Closed-form bounds for a hexagonal prism in the Hubbard model

The 12 sites have one orbital each, and the 18 bonds are 1–2–3–4–5–6, 7–8–9–10–11–12, 1–6, 1–7, 2–8, 3–9, 4–10, 5–11, 6–12 and 7–12. The Hamiltonian is H = −t Σ hᵢⱼ + U Σ nᵢ↑nᵢ↓, where hᵢⱼ = Σσ (c†ᵢσ cⱼσ + h.c.) hops along a bond. Here t = 1 and U = 8, so energies are in units of t.

We bracket E₀, the lowest energy of this finite lattice model with 12 electrons, from the bond graph and its spectrum. Working figures are rounded, while bounds come from interval arithmetic.

Bounds are rounded outwards (lower ones down, upper ones up), and working figures to the nearest. Gaps and percentages come from the printed bounds, and a percentage after “at least” is rounded down.

The graph is bipartite, with the six sites 1, 3, 5, 8, 10 and 12 on one sublattice and six on the other, so by Lieb's theorem the ground state has spin 0. Its adjacency matrix A has four zero eigenvalues, and the others are ±x, where y = x² solves y⁴ − 18y³ + 105y² − 232y + 144 = 0. So x = 3, 2 (twice) and 1. Dropping the repulsion gives E₀ ≥ −2Σx ≥ −16.000.

Langer and Mattis's bound splits H − 24 by spin, into two copies of Tσ + 2Σsᵢ(nᵢσ − ½), where Tσ is one spin's hopping and sᵢ = 2nᵢ,−σ − 1 = ±1 is conserved. With s the diagonal matrix of those signs, each is at least −½tr√(A² + 4 − 2(As + sA)). Changing sign on one sublattice reverses only the last term, so by concavity it can be dropped:
E₀ ≥ 24 − tr√(A² + 4) ≈ 24 − 2(3.6056 + 2×2.8284 + 2.2361) − 4×2 = −6.9970, and the certified bound is E₀ ≥ −6.997.

Counting closed walks avoids the eigenvalues. From tr A² = 36, Jensen's inequality gives E₀ ≥ 24 − 12√(3 + 4) ≥ −7.750. The graph has 18 bonds, 36 two-bond paths, 72 three-bond paths, 12 three-armed stars, six 4-cycles, 24 tailed 4-cycles and eight 6-cycles, so tr A⁴ = 2×18 + 4×36 + 8×6 = 228 and tr A⁶ = 2×18 + 12×36 + 6×72 + 12×12 + 48×6 + 12×24 + 12×8 = 1716. The Gauss rule with these moments of y = x² has nodes at the roots of 5y² − 43y + 34, 0.8809 and 7.7191, with weights 8.2813 and 3.7187. It can only overestimate √(y + 4), whose fourth derivative is negative, so E₀ ≥ −7.026, which recovers 96% of the 0.753 that Jensen lost.

For upper bounds, let the two spins fill the negative levels of −A with opposite staggered potentials ±Δ. At Δ = 3.7, with ω = √(x² + Δ²), each eigenvalue ±x contributes −x²/ω to the hopping energy and Δ/ω to the total staggered moment.

x | eigenvalues | ω | x²/ω | Δ/ω
3.0000 | 2 | 4.7634 | 1.8894 | 0.7768
2.0000 | 4 | 4.2059 | 0.9510 | 0.8797
1.0000 | 2 | 3.8328 | 0.2609 | 0.9654
0.0000 | 4 | 3.7000 | 0.0000 | 1.0000

The hopping energy is −8.1046, and the moment per site is m = 0.91693. Each site's double occupancy is (1 − mᵢ²)/4, and uneven moments only lower the total, so this spin-density wave's repulsion is at most 24(1 − m²) ≈ 3.8217, and E₀ ≤ −4.282.

A product of singlets puts the two-electron ground state on 1–7, 2–8, 3–9, 4–10, 5–11 and 6–12 (4 − √20 = −0.4721 each). The other 12 bonds average to zero, so E₀ ≤ −2.832.

With the spin-density wave, −6.997 ≤ E₀ ≤ −4.282, a gap of 63% of that state's binding energy from separate sites. A Lanczos vector over 853,776 determinants reaches −5.160, so at least 32% of that gap is on the upper side. Redoing the closed-form constructions at other U gives:

U | E₀ ≥ | ≤ spin-density wave | ≤ product of singlets | gap to the best of these
0.5 | −15.037 | −14.684 | −10.593 | 2.4%
1 | −14.145 | −13.413 | −9.369 | 5.5%
2 | −12.566 | −11.066 | −7.416 | 14%
4 | −10.098 | −7.563 | −4.970 | 34%
16 | −4.135 | −2.221 | −1.477 | 86%